Two-sided bounds for a Dirac particle in the exponential well

In the continuum in three dimensions (ħ = c = 1, unit mass), the radial Dirac equations are G′ + κG/r = (1 + E − V)F and F′ − κF/r = (1 − E + V)G, with V = −e^(−0.4r). Bound the lowest level above −1 for κ = −1 (1s1/2), κ = −2 (2p3/2) and κ = 1 (2p1/2). Errors are relative to the binding energy 1 − E.

Bounds are rounded outwards (lower ones down, upper ones up). Errors come from the printed numbers.

Eliminating F shows that Q = ∫[(G′ + κG/r)²/(1 + E − V) + (1 − E + V)G²] dr vanishes on an eigenfunction. Its denominator is positive for E > −1, as V ≤ 0. Completing the square with any guess y(r) for −F/G gives Q ≥ ∫(1 + y²)(L − E)G² dr, where L = V + (1 − y² + y′ − 2κy/r)/(1 + y²). So E ≥ inf L. Since Q falls as E rises, any G with Q < 0 at a trial energy under 1 puts a level below it (Talman's minimax). Averages are taken in G². From a simple start, and with coefficients from convex optimization, each step adds the term that does best and can be rounded and proved in interval arithmetic, with near ties going to the shorter formula. A few of the others, picked by rank, are compared with it, using unrounded and uncertified optima. The tables give L at a few radii, the lower bound's error, and the time to round and prove it. Errors are measured from the middle of a validated node count's interval.

Take κ = −1 (1s1/2).
1. With y = 0.3, L = V + (0.91 + 0.6/r)/1.09 ≥ 0.651, tightest at r ≈ 1.6.
2. Adding r e^(−0.2r) removes 96% of the error. That gain would be 96% as large with r/(25 + r²) and 22% with r/(0.01 + r²). With y = 0.024 + 0.1895r e^(−0.2r), y′ + 2y/r = 0.048/r + 0.0379(15 − r)e^(−0.2r) and L ≥ 0.7345, tightest at r ≈ 0.86 and 2.9.
3. Adding e^(−0.5r) removes 54% of the error. That gain would be 81% as large with r/(2 + r) and 20% with 1/(0.2 + r). With y = 0.389 + 0.021r e^(−0.2r) − 0.376e^(−0.5r), y′ + 2y/r = 0.778/r + 0.0042(15 − r)e^(−0.2r) + 0.188(r − 4)e^(−0.5r)/r and L ≥ 0.7364, tightest at r ≈ 0.72 and 2.7.
4. Adding r e^(−0.1r) removes 31% of the error. That gain would be 99% as large with r/(100 + r²) and 24% with 1/(10 + r). With y = 0.38 + 0.011r e^(−0.2r) − 0.362e^(−0.5r) + 0.0111r e^(−0.1r), y′ + 2y/r = 0.76/r + 0.0022(15 − r)e^(−0.2r) + 0.181(r − 4)e^(−0.5r)/r + 0.00111(30 − r)e^(−0.1r) and L ≥ 0.7369, tightest at r ≈ 3.0.
A node count gives 0.7379991 < E < 0.7379992.
step | L(0.4) | L(1.2) | L(2.2) | L(3.5) | L(6) | error | time
1 | 1.359 | 0.675 | 0.670 | 0.746 | 0.836 | 33% | 9 ms
2 | 0.7556 | 0.7357 | 0.7355 | 0.7360 | 0.7701 | 1.3% | 80 ms
3 | 0.7436 | 0.7378 | 0.7368 | 0.7376 | 0.7472 | 0.61% | 0.2 s
4 | 0.7533 | 0.7374 | 0.7374 | 0.7371 | 0.7392 | 0.42% | 0.2 s
G = r e^(−0.61r) has ⟨V⟩ = −226981/531441 ≈ −0.427105 and ⟨0.61²/(1.7456 − V)⟩ ≈ 0.172633, whose sum is below −0.2544, so E ≤ 0.7456 (2.9%). G = r e^(−0.774√(r² + 2.25)) has ⟨V⟩ ≈ −0.43861263 and ⟨(0.774r/√(2.25 + r²))²/(1.73804 − V)⟩ ≈ 0.17665210, whose sum is below −0.26196, so E ≤ 0.73804 (0.016%). The Schrödinger equation gives about 0.74526, rest mass included, which these bounds exclude even without the node count.

Take κ = −2 (2p3/2).
1. With y = 0.24, L = V + (0.9424 + 0.96/r)/1.0576 ≥ 0.8862, tightest at r ≈ 2.5.
2. Adding r e^(−0.2r) removes 91% of the error. That gain would be 98% as large with r/(25 + r²). With y = 0.02 + 0.144r e^(−0.2r), y′ + 4y/r = 0.08/r + 0.0288(25 − r)e^(−0.2r) and L ≥ 0.9244, tightest at r ≈ 4.2.
3. Adding r/(2 + r) removes 86% of the error. That gain would be 99% as large with e^(−0.5r). With y = 0.008 + 0.085r e^(−0.2r) + 0.1855r/(2 + r), y′ + 4y/r = 0.032/r + 0.017(25 − r)e^(−0.2r) + 0.371(5 + 2r)/(2 + r)² and L ≥ 0.92781, tightest at r ≈ 2.1, 5.6 and ∞.
A node count gives 0.9283557 < E < 0.9283558.
step | L(1) | L(2.4) | L(4) | L(6.1) | L(10) | error | time
1 | 1.1285 | 0.8864 | 0.9161 | 0.9527 | 0.9635 | 59% | 20 ms
2 | 0.9262 | 0.9269 | 0.9246 | 0.9293 | 0.9569 | 5.5% | 70 ms
3 | 0.93366 | 0.92791 | 0.92815 | 0.92791 | 0.93338 | 0.76% | 0.2 s
G = r² e^(−0.58r) has ⟨V⟩ ≈ −0.2273353 and ⟨0.58²/(1.92932 − V)⟩ ≈ 0.1566525, whose sum is below −0.07068, so E ≤ 0.92932 (1.3%). G = r² e^(−0.638√(r² + 2.25)) has ⟨V⟩ ≈ −0.23114946 and ⟨(0.638r/√(2.25 + r²))²/(1.928442 − V)⟩ ≈ 0.15959056, whose sum is below −0.071558, so E ≤ 0.928442 (0.12%).

Take κ = 1 (2p1/2).
1. With y = −1.04/r + 0.2, y′ − 2y/r = 3.12/r² − 0.4/r and L ≥ 0.8644, tightest at r ≈ 2.8.
2. Adding e^(−0.5r) removes 82% of the error. That gain would be 98% as large with r e^(−0.2r). With y = −0.65/r + 0.229 − 0.72e^(−0.5r), y′ − 2y/r = 1.95/r² − 0.458/r + 0.36(4 + r)e^(−0.5r)/r and L ≥ 0.9003, tightest at r ≈ 2.0, 4.4 and ∞.
3. Adding r/(1 + r²) removes 82% of the error. That gain would be 95% as large with r/√(0.25 + r²). With y = −0.93/r + 0.221 − 0.675e^(−0.5r) + 0.251r/(1 + r²), y′ − 2y/r = 2.79/r² − 0.442/r + 0.3375(4 + r)e^(−0.5r)/r − 0.251(1 + 3r²)/(1 + r²)² and L ≥ 0.9067, tightest at r ≈ 1.6 and 3.9.
A node count gives 0.9081286 < E < 0.9081287.
step | L(0.8) | L(2) | L(3.5) | L(5.5) | L(9) | error | time
1 | 1.1585 | 0.8910 | 0.8738 | 0.9194 | 0.9526 | 48% | 70 ms
2 | 1.0456 | 0.9005 | 0.9014 | 0.9017 | 0.9088 | 8.5% | 0.1 s
3 | 0.9075 | 0.9072 | 0.9069 | 0.9091 | 0.9174 | 1.6% | 0.3 s
G = r² e^(−0.63r) has ⟨V⟩ ≈ −0.2519488 and ⟨(3/r − 0.63)²/(1.90908 − V)⟩ ≈ 0.1610251, whose sum is below −0.09092, so E ≤ 0.90908 (1.0%). G = r² e^(−0.683√(r² + 1.44)) has ⟨V⟩ ≈ −0.25709247 and ⟨(3/r − 0.683r/√(1.44 + r²))²/(1.908191 − V)⟩ ≈ 0.16528269, whose sum is below −0.091809, so E ≤ 0.908191 (0.068%).

Without the node counts, the best bounds above put E(−2) − E(−1) between 0.1897 and 0.1916, and E(1) − E(−2) between −0.0218 and −0.0196, which fixes the sign of this spin–orbit splitting.